H₈⁷⁺ as a square antiprism: a lower bound from the local energy of a combination of Slater functions

An electron moves around these fixed nuclei, with positions (x, y, z) in bohr:
  1: charge 1 at (2.83, 0, 1.68)
  2: charge 1 at (0, 2.83, 1.68)
  3: charge 1 at (−2.83, 0, 1.68)
  4: charge 1 at (0, −2.83, 1.68)
  5: charge 1 at (2, 2, −1.68)
  6: charge 1 at (−2, 2, −1.68)
  7: charge 1 at (−2, −2, −1.68)
  8: charge 1 at (2, −2, −1.68)
E is the ground-state energy. In atomic units, without the constant repulsion between the nuclei, H = −∇²/2 + V, where V is the sum over the nuclei of −(charge)/(distance from the nucleus). Write Δ for ∇².
A variational calculation with many Gaussians gives E ≈ −2.2595 (computed). The task is to prove a lower bound without a basis set.

Terms that are alike share a coefficient, and are written as sums:
  Σ is over all the nuclei
  Σ_K is over the pairs (1, 2), (1, 4), (2, 3), (3, 4), (5, 6), (5, 8), (6, 7) and (7, 8), 4.0 apart
  Σ_L is over the pairs (1, 5), (1, 8), (2, 5), (2, 6), (3, 6), (3, 7), (4, 7) and (4, 8), 4.0 apart
  Σ_M is over the pairs (1, 3), (2, 4), (5, 7) and (6, 8), 5.7 apart
  Σ_T is over the triples (1, 2, 5), (1, 4, 8), (2, 3, 6), (3, 4, 7), (5, 6, 2), (5, 8, 1), (6, 7, 3) and (7, 8, 4)
Inside a sum, a, b and d are the electron's distances from the first, second and third nucleus. So |∇a| = 1 and Δa = 2/a, and c = ∇a·∇b is the cosine of the angle between the directions to the two nuclei. Also r² = x² + y² + z².

For a positive function P, which may have cusps but no kink across a surface, the local energy of φ = P is
  W = Hφ/φ = V − ΔP/(2P).
For any state ψ, integration by parts gives ⟨ψ|H − W|ψ⟩ = ∫|∇ψ − ψ∇φ/φ|²/2 ≥ 0, so E ≥ inf W (Barta's inequality). If P is a linear combination of fixed functions, W ≥ a given bound is one linear constraint on the coefficients for each point, so the best bound comes from linear programs, and needs no integrals. Only a few constraints are active. Adding a multiple of f to P changes W at the rate ((V − W)f − Δf/2)/P. The sum of these rates, weighted by the active constraints' Lagrange multipliers, is the rate at which the best bound starts to change, so it gives the coefficient's sign. The exception is an f that outgrows P far away, as a negative coefficient would then make P negative. Limits are for ε → 0⁺. Where W diverges, the constraint is that its leading coefficient is not negative, and the rates are those of that coefficient. The rates use the printed coefficients. Multipliers and optimized values are only computed. The multipliers add up to 1, apart from those where W diverges, and negligible ones are left out. “Proved” means that P > 0 and W ≥ the bound were verified for all configurations by interval arithmetic on boxes, with 1/r as a coordinate far away, and with each pole bounded through its coefficient. Proved bounds are rounded down, and the gaps and their percentages come from the bounds and E as printed.

Far away, W tends to −k²/2 if P falls off as exp(−kr), so the bound can only approach E if k ≤ √(−2E) ≈ 2.13. Start with equal orbitals on all the nuclei, P = Σ(exp(−1.9a)). At a nucleus, W has a pole with coefficient 1.9/P minus the charge. For one nucleus of each kind:
  nucleus 1: P ≈ 1.002, coefficient 0.896
No pole is negative, and E ≥ −3.66 is proved, which leaves a gap of 1.4 to the computed E. W is lowest at (0, 0, 0), 3.3 from nuclei 1, 2, 3, 4, 5, 6, 7 and 8, which is constraint (1).

Each new term comes from a scan of simple ones, with exponents and constants sized from the variational calculation. Every candidate in turn is added, with all the coefficients roughly optimized, and is set aside if that fails or makes them very large. One of the rest is picked by how close its bound comes to the computed E, with a penalty for a long formula. The other candidates shown are sampled afterwards, favouring those that gain, but leaving out any that beat it or nearly tie. Pairs of the candidates shown are tried too, though some may be skipped. A pair is kept only if it looks clearly better than those tried that include the term picked and have no tiny coefficient. The search also tries dropping a term that it added earlier. These tries are reported only when they are adopted.

Round 1. About 70 candidates are tried for a term βf, including these:
  f = Σ_K(exp(−1.9b)/(2 + a) + exp(−1.9a)/(2 + b)), Δf = Σ_K((−3.8/(a(2 + b)) + 3.61/(2 + b) − 2/(b(2 + b)²) + 3.8c/(2 + b)² + 2/(2 + b)³) exp(−1.9a) + (−3.8/(b(2 + a)) + 3.61/(2 + a) − 2/(a(2 + a)²) + 3.8c/(2 + a)² + 2/(2 + a)³) exp(−1.9b)).
  f = exp(−3√(3 + r²)), Δf = (9r²/(3 + r²) + 3r²/((3 + r²)√(3 + r²)) − 9/√(3 + r²)) exp(−3√(3 + r²)).
  f = Σ_K((a + b)² exp(−0.95a − 0.95b)), Δf = Σ_K((4(a + b)/a − 1.9(a + b)²/a + 4(a + b)/b − 1.9(a + b)²/b + 4(1 + c) − 7.6(1 + c)(a + b) + 1.805(1 + c)(a + b)²) exp(−0.95a − 0.95b)). It outgrows P far away, so β ≥ 0.
  f = Σ(a² exp(−1.9a)), Δf = Σ((6 − 11.4a + 3.61a²) exp(−1.9a)). It outgrows P far away, so β ≥ 0.
With all the coefficients optimized again:
  f | rate at (1) | best β | bound
  Σ_K(exp(−1.9b)/(2 + a) + exp(−1.9a)/(2 + b)) | −0.027 | −1.4 | −3.58
  exp(−3√(3 + r²)) | 1.4 | 10 | −3.42
  Σ_K((a + b)² exp(−0.95a − 0.95b)) | 50 | 1.6 | −2.52
  Σ(a² exp(−1.9a)) | 9.5 | 1.2 | −2.84
Keep Σ_K((a + b)² exp(−0.95a − 0.95b)), so that P = Σ(exp(−1.9a)) + β Σ_K((a + b)² exp(−0.95a − 0.95b)).
With β = 1.5, E ≥ −2.53 is proved, which leaves a gap of 0.27.

Round 2. About 70 candidates are tried for a term γf, including these:
  f = Σ_K((a² − b²) exp(−6a) + (b² − a²) exp(−6b)), Δf = Σ_K((−36a + 12b²/a + 36a² − 36b² + 24bc) exp(−6a) + (12a²/b − 36b − 36a² + 24ac + 36b²) exp(−6b)).
  f = Σ_K((a − b)² exp(−0.95a − 0.95b)), Δf = Σ_K((4(a − b)/a − 1.9(a − b)²/a − 4(a − b)/b − 1.9(a − b)²/b + 4(1 − c) + 1.805(1 + c)(a − b)²) exp(−0.95a − 0.95b)).
  f = Σ_L(exp(−0.38a − 1.52b) + exp(−1.52a − 0.38b)), Δf = Σ_L((−0.76/a − 3.04/b + 0.1444(17 + 8c)) exp(−0.38a − 1.52b) + (−3.04/a − 0.76/b + 0.1444(17 + 8c)) exp(−1.52a − 0.38b)).
  f = Σ_L(exp(−1.9b)/(5 + a) + exp(−1.9a)/(5 + b)), Δf = Σ_L((−3.8/(a(5 + b)) + 3.61/(5 + b) − 2/(b(5 + b)²) + 3.8c/(5 + b)² + 2/(5 + b)³) exp(−1.9a) + (−3.8/(b(5 + a)) + 3.61/(5 + a) − 2/(a(5 + a)²) + 3.8c/(5 + a)² + 2/(5 + a)³) exp(−1.9b)).
  f = Σ_M((a + b) exp(−0.95a − 0.95b)), Δf = Σ_M((2/a − 1.9(a + b)/a + 2/b − 1.9(a + b)/b − 3.8(1 + c) + 1.805(1 + c)(a + b)) exp(−0.95a − 0.95b)).
  f = exp(−1.9√(3 + r²)), Δf = (3.61r²/(3 + r²) + 1.9r²/((3 + r²)√(3 + r²)) − 5.7/√(3 + r²)) exp(−1.9√(3 + r²)).
With all the coefficients optimized again:
  f | best γ | bound
  Σ_K((a² − b²) exp(−6a) + (b² − a²) exp(−6b)) | no gain (meaning under about 1% of what is left to gain)
  Σ_K((a − b)² exp(−0.95a − 0.95b)) | no gain
  Σ_L(exp(−0.38a − 1.52b) + exp(−1.52a − 0.38b)) | −0.36 | −2.520
  Σ_L(exp(−1.9b)/(5 + a) + exp(−1.9a)/(5 + b)) | no gain
  Σ_M((a + b) exp(−0.95a − 0.95b)) | 4.3 | −2.469
  exp(−1.9√(3 + r²)) | 1.1 | −2.463
Keep exp(−1.9√(3 + r²)), so that P = Σ(exp(−1.9a)) + β Σ_K((a + b)² exp(−0.95a − 0.95b)) + γ exp(−1.9√(3 + r²)).
With γ = 1 and β = 1, E ≥ −2.47 is proved, which leaves a gap of 0.21.
At the optimum, the active constraints are:
  (1) (1.69, 1.7, −0.97), 0.83 from nucleus 5: multiplier 0.88
  (2) (0, 1.1, 0), 2.4 from nucleus 2: multiplier 0.12

Round 3. So far k = 1.9. Try other values in P = Σ(exp(−ka)) + β Σ_K((a + b)² exp(−0.5ka − 0.5kb)) + γ exp(−k√(3 + r²)), optimizing the coefficients for each:
  k = 1.5: −2.492
  k = 1.7: −2.482
  k = 1.8: −2.472
  k = 1.9: −2.463
  k = 2.1: −2.481
So k stays at 1.9.

Round 4. About 60 candidates are tried for a term δf, including these:
  f = Σ_K(ab exp(−0.95a − 0.95b)), Δf = Σ_K((2a/b + 2b/a − 1.9a(2 + c) − 1.9b(2 + c) + 2c + 1.805ab(1 + c)) exp(−0.95a − 0.95b)).
  f = Σ_T(exp(−0.64a − 0.64b − 0.64d)).
  f = Σ_L((a + b)² exp(−0.95a − 0.95b)), Δf = Σ_L((4(a + b)/a − 1.9(a + b)²/a + 4(a + b)/b − 1.9(a + b)²/b + 4(1 + c) − 7.6(1 + c)(a + b) + 1.805(1 + c)(a + b)²) exp(−0.95a − 0.95b)).
  f = exp(−1.9√(10 + r²)), Δf = (3.61r²/(10 + r²) + 1.9r²/((10 + r²)√(10 + r²)) − 5.7/√(10 + r²)) exp(−1.9√(10 + r²)).
  f = Σ_M((a − b) exp(−1.9a) + (b − a) exp(−1.9b)), Δf = Σ_M((2/a − 3.8(a − b)/a − 2/b + 3.8(c − 1) + 3.61(a − b)) exp(−1.9a) + (−2/a + 2/b − 3.8(b − a)/b + 3.8(c − 1) + 3.61(b − a)) exp(−1.9b)).
  f = Σ_M(b² exp(−1.9a) + a² exp(−1.9b)), Δf = Σ_M((6 − 3.8b²/a + 3.61b² − 7.6bc) exp(−1.9a) + (6 − 3.8a²/b + 3.61a² − 7.6ac) exp(−1.9b)).
With all the coefficients optimized again:
  f | rates at (1), (2) | weighted sum | best δ | bound
  Σ_K(ab exp(−0.95a − 0.95b)) | −0.034, 0.016 | −0.028 | −2.8 | −2.443
  Σ_T(exp(−0.64a − 0.64b − 0.64d)) | 0.0086, 0.00019 | 0.0076 | 15 | −2.411
  Σ_L((a + b)² exp(−0.95a − 0.95b)) | 0.074, 0.098 | 0.077 | 0.38 | −2.445
  exp(−1.9√(10 + r²)) | −0.00026, 0.0016 | −0.000037 | no gain
  Σ_M((a − b) exp(−1.9a) + (b − a) exp(−1.9b)) | 0.34, 0.13 | 0.31 | 0.080 | −2.445
  Σ_M(b² exp(−1.9a) + a² exp(−1.9b)) | −2.4, −0.89 | −2.2 | −0.011 | −2.446
Keep Σ_T(exp(−0.64a − 0.64b − 0.64d)), so that P = Σ(exp(−1.9a)) + β Σ_K((a + b)² exp(−0.95a − 0.95b)) + γ exp(−1.9√(3 + r²)) + δ Σ_T(exp(−0.64a − 0.64b − 0.64d)).
With δ = 15, γ = 6 and β = 0.7, E ≥ −2.413 is proved, which leaves a gap of 0.15.
At the optimum, the active constraints are:
  (1) (1.48, 1.48, −1.5), 0.76 from nucleus 5: multiplier 0.64
  (2) (0.8, 0.8, −0.9), 1.9 from nucleus 5: multiplier 0.36

Round 5. About 60 candidates are tried for a term ηf, including these:
  f = Σ_L(exp(−1.5a − 1.5b)), Δf = Σ_L((−3/a − 3/b + 4.5 + 4.5c) exp(−1.5a − 1.5b)).
  f = Σ_L(exp(−0.95a − 0.95b)/(a + b)), Δf = Σ_L((−1.9/(a(a + b)) − 1.9/(b(a + b)) + 1.805(1 + c)/(a + b) − 2/(a(a + b)²) − 2/(b(a + b)²) + 3.8(1 + c)/(a + b)² + 4(1 + c)/(a + b)³) exp(−0.95a − 0.95b)).
  f = Σ_L(ab exp(−0.95a − 0.95b)), Δf = Σ_L((2a/b + 2b/a − 1.9a(2 + c) − 1.9b(2 + c) + 2c + 1.805ab(1 + c)) exp(−0.95a − 0.95b)).
  f = Σ_M(exp(−0.95a − 0.95b)), Δf = Σ_M((−1.9/a − 1.9/b + 1.805(1 + c)) exp(−0.95a − 0.95b)).
  f = Σ_K(ab exp(−0.95a − 0.95b)).
  f = z² exp(−1.9√(3 + r²))/(3 + r²), Δf = (2/(3 + r²) − 13.3z²/((3 + r²)√(3 + r²)) − 14z²/(3 + r²)² + 3.61r²z²/(3 + r²)² + 9.5r²z²/((3 + r²)²√(3 + r²)) + 8r²z²/(3 + r²)³) exp(−1.9√(3 + r²)).
  f = Σ(a² exp(−1.9a)).
With all the coefficients optimized again:
  f | rates at (1), (2) | weighted sum | best η | bound
  Σ_L(exp(−1.5a − 1.5b)) | 0.000028, −0.0011 | −0.00038 | no gain
  Σ_L(exp(−0.95a − 0.95b)/(a + b)) | 0.00054, −0.0020 | −0.00037 | no gain
  Σ_L(ab exp(−0.95a − 0.95b)) | −0.054, 0.013 | −0.030 | −1.1 | −2.397
  Σ_M(exp(−0.95a − 0.95b)) | 0.0025, 0.0024 | 0.0025 | 20 | −2.380
  Σ_K(ab exp(−0.95a − 0.95b)) | −0.061, 0.023 | −0.031 | −1.9 | −2.390
  z² exp(−1.9√(3 + r²))/(3 + r²) | −0.00045, 0.0029 | 0.00076 | no gain
  Σ(a² exp(−1.9a)) | −0.068, −0.0094 | −0.047 | −0.31 | −2.400
Keep Σ_M(exp(−0.95a − 0.95b)), so that P = Σ(exp(−1.9a)) + β Σ_K((a + b)² exp(−0.95a − 0.95b)) + γ exp(−1.9√(3 + r²)) + δ Σ_T(exp(−0.64a − 0.64b − 0.64d)) + η Σ_M(exp(−0.95a − 0.95b)).
With η = 20, δ = 20, γ = 10 and β = 0.6, E ≥ −2.383 is proved, which leaves a gap of 0.12.

In all, P = Σ(exp(−1.9a)) + 0.6 Σ_K((a + b)² exp(−0.95a − 0.95b)) + 10 exp(−1.9√(3 + r²)) + 20 Σ_T(exp(−0.64a − 0.64b − 0.64d)) + 20 Σ_M(exp(−0.95a − 0.95b))
gives E ≥ −2.383. The gap is 5.5% of the binding energy, −E.